Free energy of the repulsive lattice gas on the square lattice with two types of bond

The infinite square lattice has a site at each integer (x,y). Sites that differ by (1,0) share a bond of type 1, and those that differ by (0,1) share a bond of type 2. Each site holds n = 0 or 1 particles. The Boltzmann weight has a factor (1/2)^(nᵢnⱼ) for each bond of type 1, (1/8)^(nᵢnⱼ) for each bond of type 2 and (2/3)^nᵢ for each site. Bound κ = lim Z^(1/N), where Z sums these weights on a rectangle of N sites with free boundaries. The free energy per site is −kT ln κ.

Bounds are rounded outwards (lower ones down, upper ones up). Gaps and percentages come from the printed numbers.

Let λₙ and μₙ be the growth factors of Z per row on an open strip and on a cylinder, with rows of n sites along x. Building Z column by column instead uses a matrix S that is symmetric, because the weights are mirror symmetric. Rayleigh's principle for S, with half of a strip as trial vector, gives κ^(n−m) ≥ λₙ/λₘ for odd m < n, and tr Sⁿ gives κⁿ ≤ μₙ for even n (Calkin–Wilf).

Each growth factor is the top eigenvalue of a transfer matrix T. Rows equivalent under spatial symmetry form one class. Entry (i, j) sums the weights of all rows of class j that can follow one of class i.

Strip of 1, on 0, 1: 12T = [12 8; 12 1], so λ₁ = (13 + √505)/24 ≈ 1.4780.
Strip of 2, on 00, 01, 11: 288T = [288 384 64; 288 216 8; 288 48 1] maps (47, 35, 25) to (28576, 21296, 15241), so 28576/47 ≤ 288λ₂ ≤ 15241/25. Numerically, λ₂ ≈ 2.1120.
Cylinder of 2, joined both ways round, on 00, 01, 11: 576T = [576 768 64; 576 432 8; 576 96 1] maps (46, 35, 25) to (54976, 41816, 29881), so 41816/35 ≤ 576μ₂ ≤ 29881/25. Numerically, μ₂ ≈ 2.0746.
Strip of 3, on 000, 001, 010, 011, 101, 111: 6912T = [6912 9216 4608 3072 3072 512; 6912 5184 4608 1728 384 64; 6912 9216 576 384 3072 64; 6912 5184 576 216 384 8; 6912 1152 4608 384 48 8; 6912 1152 576 48 48 1] maps (38, 28, 29, 21, 21, 15) to (791040, 586752, 610944, 437232, 437736, 313647), so 791040/38 ≤ 6912λ₃ ≤ 610944/29. Numerically, λ₃ ≈ 3.0240.
Cylinder of 3, on 000, 001, 011, 111: 13824T = [13824 27648 9216 512; 13824 19584 3840 64; 13824 11520 816 8; 13824 3456 144 1] maps (56, 43, 32, 23) to (2269696, 1740608, 1295800, 927383), so 927383/23 ≤ 13824μ₃ ≤ 2269696/56. Numerically, μ₃ ≈ 2.9298.
Cylinder of 4, on 0000, 0001, 0011, 0101, 0111, 1111: 331776T = [331776 884736 294912 294912 98304 4096; 331776 691200 165888 165888 33792 512; 331776 497664 93312 36864 6912 64; 331776 497664 36864 149760 6912 64; 331776 304128 20736 20736 1200 8; 331776 110592 4608 4608 192 1] maps (40, 31, 23, 24, 17, 12) to (56279040, 43075584, 31847808, 33259008, 23694096, 16919244), so 31847808/23 ≤ 331776μ₄ ≤ 16919244/12. Numerically, μ₄ ≈ 4.2022.

Each eigenvalue lies between a Rayleigh quotient and the largest ratio (Tv)ᵢ/vᵢ of a positive vector (Collatz–Wielandt), and what follows uses those enclosures unrounded, or the exact values. The table takes the best m, and gives the least gap so far in ln κ over the estimated entropy, Δ ≈ 0.494 per site.
n | m | κ ≥ | κ ≤ | gap/Δ | time
2 | 1 | 1.4289 | 1.4404 | 1.6% | <0.01 s
3 | 1 | 1.4303 | – | 1.4% | <0.01 s
4 | 3 | 1.431665 | 1.431758 | 0.013% | <0.01 s
5 | 3 | 1.431671 | – | 0.012% | <0.01 s
6 | 5 | 1.4316763 | 1.4316777 | 0.00020% | <0.01 s
7 | 5 | 1.4316764 | – | 0.00018% | <0.01 s
8 | 7 | 1.431676430 | 1.431676454 | 3.4×10⁻⁶% | <0.01 s
9 | 7 | 1.431676430 | – | 3.4×10⁻⁶% | <0.01 s
10 | 9 | 1.43167643046 | 1.43167643095 | 6.9×10⁻⁸% | 0.01 s

Parity matters here: λ₃/λ₂ = 1.43185 exceeds κ and μ₃^(1/3) = 1.43091 is below κ. In ln κ, the row n = 4 lies 0.0016% of Δ below the best lower bound and 0.012% above the best upper one, whereas the naive λ₄^(1/4) = 1.442 lies 1.5% above the upper. Strips and cylinders with rows along y give 1.43167640 ≤ κ ≤ 1.43167658 up to n = 10.

Altogether 0.35884608662 ≤ ln κ ≤ 0.35884608697. Averaging each interaction independently, like Pauling, gives κ ≈ 5/3 × 23/25 × 43/50 = 1.3187, whose logarithm lies 17% of Δ below the lower bound.